Moment hierarchy for the mixed-spin (3/2, 1/2) Heisenberg model on the rhombus-decorated square lattice

Spins 3/2 (A sites) and 1/2 (B sites) sit on the infinite square lattice with every bond replaced by two paths of two bonds. Its 2D cell has five sites (A, B1 to B4), and B1(0,1) is B1 shifted by (0,1) cells. Each cell's eight bonds are equivalent, with J = 1: A–B1, A–B1(0,1), A–B2, A–B2(1,0), A–B3, A–B3(−1,0), A–B4, A–B4(0,1).
H = Σ J Sᵢ·Sⱼ counts each bond once, with ħ = 1. Bound the ground-state energy per site, e.

Bounds and proved ranges are rounded outwards (lower ends down, upper ends up). Gaps and percentages come from the printed numbers.

Let c be the mean of ⟨S·S⟩ over the bonds. Then e = 1.6 c. Squares give a first bound. Their four-spin terms cancel by S×S = iS, and an unbonded pair is given its extreme S·S.
Let S be A's spin, and L the sum over B1, B1(0,1), B2, B2(1,0), B3, B3(−1,0), B4, B4(0,1). For U = −5S − 1.5 L + iS×L and V = 7.5 + S·L,
  0 ≤ U†·U + V² = 150 + 36S·L + 6L².
On average S·L = 8c and L² ≤ 20, so 288c ≥ −270.
Multiplying by 0.005556 gives e ≥ −1.50012 + R, with the remainder R = −0.00013 c (rounded away from zero). Since c ≤ 3/4, R ≥ −0.0001. So e ≥ −1.5003.

Any state bounds e from above. These repeat a unit along the given cell vectors, perhaps with commuting or disjoint gates on top, so that interval arithmetic can evaluate them on the infinite lattice.
optimized unit | repeated by | e ≤
five unentangled spins | (1,0) (0,1) | −1.2 + 10⁻⁶
five spins with 8 commuting gates exp(−iθSᶻSᶻ), one a bond, in local axes | (1,0) (0,1) | −1.3831
one 10-site cluster | (1,1) (1,−1) | −1.3312
one 10-site cluster joined by two 3-site gates | (1,1) (1,−1) | −1.3889

The matrix ⟨P†Q⟩ over any list of operators is positive semidefinite in every state. A ground state averaged over symmetries keeps its energy, so entries can be equated under translations and 16 point operations, and many vanish or coincide by spin symmetries and time reversal. Optimizing over the remaining entries, or moments, is a semidefinite program, whose dual certificate is verified in interval arithmetic. Lists are centred on A and B1, with 1 included, and reach is the sum of an operator's sites' distances from the centre, in bonds. For example, with A, B1, B2 as sites 0 to 2, the matrix's real part, summed over components, includes
P \ Q | S₀ | S₁ | S₂ | iS₀×S₁ | iS₀×S₂
S₀ | 15/4 | c | c | −c | −c
S₁ | c | 3/4 | ⟨S₁·S₂⟩ | c | 0
S₂ | c | ⟨S₁·S₂⟩ | 3/4 | 0 | c
iS₀×S₁ | −c | c | 0 | 15/8 − (1/2)c | (15/4)⟨S₁·S₂⟩ − Re⟨(S₀·S₁)(S₀·S₂)⟩
iS₀×S₂ | −c | 0 | c | (15/4)⟨S₁·S₂⟩ − Re⟨(S₀·S₁)(S₀·S₂)⟩ | 15/8 − (1/2)c

rung | operators added (how many at each centre) | moments | e ≥ | relative gap to −1.3889 | seconds
1 | Sᵢ to reach 1 (9+3) | 7 | −2.6833 | 93% | <0.1
2 | Sᵢ to reach 6 (97+112) | 113 | −2.6833 | 93% | 0.2
3 | Sᵢ·Sⱼ on bonds to reach 5 (40+28) | 163 | −1.7621 | 27% | 0.2
4 | Sᵢ×Sⱼ on bonds to reach 5 (40+28) | 252 | −1.4801 | 6.6% | 0.6
5 | rank-2 SᵢSⱼ on bonds to reach 5 (40+28) | 252 | −1.4801 | 6.6% | 0.6
6 | products of spins two steps apart to reach 2 (96+42) | 553 | −1.4511 | 4.5% | 1
7 | three-spin products to reach 3 (144+60) | 1371 | −1.4437 | 3.9% | 6
8 | Sᵢ to reach 8 (169+190); Sᵢ·Sⱼ on bonds to reach 13 (200+188); Sᵢ×Sⱼ on bonds to reach 11 (144+144); rank-2 SᵢSⱼ on bonds to reach 11 (144+144); products of spins two steps apart to reach 4 (240+186); three-spin products to reach 4 (160+64) | 4298 | −1.4393 | 3.6% | 85
Rank 2 is the symmetric traceless part of the tensor product, and pairs two steps apart get all three products. Three-spin products live on connected triples, as Sᵢ(Sⱼ·Sₖ) and Sᵢ·(Sⱼ×Sₖ). The levels of an eight-arm star require 8c ≥ −7.5, but rungs 1, 2 and 3 have −13.417, −13.417 and −8.811. Rung 4 has −7.401. Here and below, a list inherits the bound of any list that it contains, where that is higher than its own solve gave.

Starting from rung 7's −1.4437, each group of operators is either dropped or extended by one shell, and the extensions' gains were used to choose rung 8:
operators | e ≥ if dropped | next reach (how many) | moments | e ≥ if extended
Sᵢ | −1.4577 | 7 (153+126) | 1630 | −1.4433
Sᵢ·Sⱼ on bonds | −1.4443 | 7 (64+64) | 1476 | −1.4437
Sᵢ×Sⱼ on bonds | −1.4843 | 7 (64+64) | 1579 | −1.4415
rank-2 SᵢSⱼ on bonds | −1.4437 | 7 (64+64) | 1684 | −1.4437
products of spins two steps apart | −1.4484 | 4 (240+186) | 2121 | −1.4425
three-spin products | −1.4511 | 4 (160+64) | 1491 | −1.4437
Dropping Sᵢ×Sⱼ on bonds costs most, 0.0406 or 74% of that rung's gap. Of the extensions that were run, that of Sᵢ×Sⱼ on bonds gains most, 0.0022 or 4.0% of that rung's gap. Adding Sᵢ·Sⱼ on bonds gained 0.9212 at first, but only 0.0006 of that is lost by dropping them now.

Rung 8 raises the −1.5003 worked out above to −1.4393, with a separate certificate that isn't printed. So −1.4393 ≤ e ≤ −1.3889, which is 0.1889 to 0.2393 below the unentangled state's −1.2. Quantum Monte Carlo on 980 sites at temperature 1/20 gives an uncertified −1.4268 ± 0.0002, 25% of the way from the lower bound to the upper. Minimizing and maximizing a mean under rung 7 and e ≤ −1.3889 bounds it too.
symmetry-averaged mean | rung 8, uncertified | proved range
S·S on A–A(1,0) (2 steps) | 1.816 | 1.121 to 2.171
S·S on A–B1(1,0) (3 steps) | −0.598 | −0.765 to −0.276
S·S on A–B1(0,−1) (3 steps) | −0.595 | −0.801 to −0.200 (valid, but the solve stopped short)
S·S on A–A(1,1) (4 steps) | 1.656 | ≥ 0.300
S·S on A–A(2,0) (4 steps) | 1.617 | ≥ −0.163 (valid, but the solve stopped short)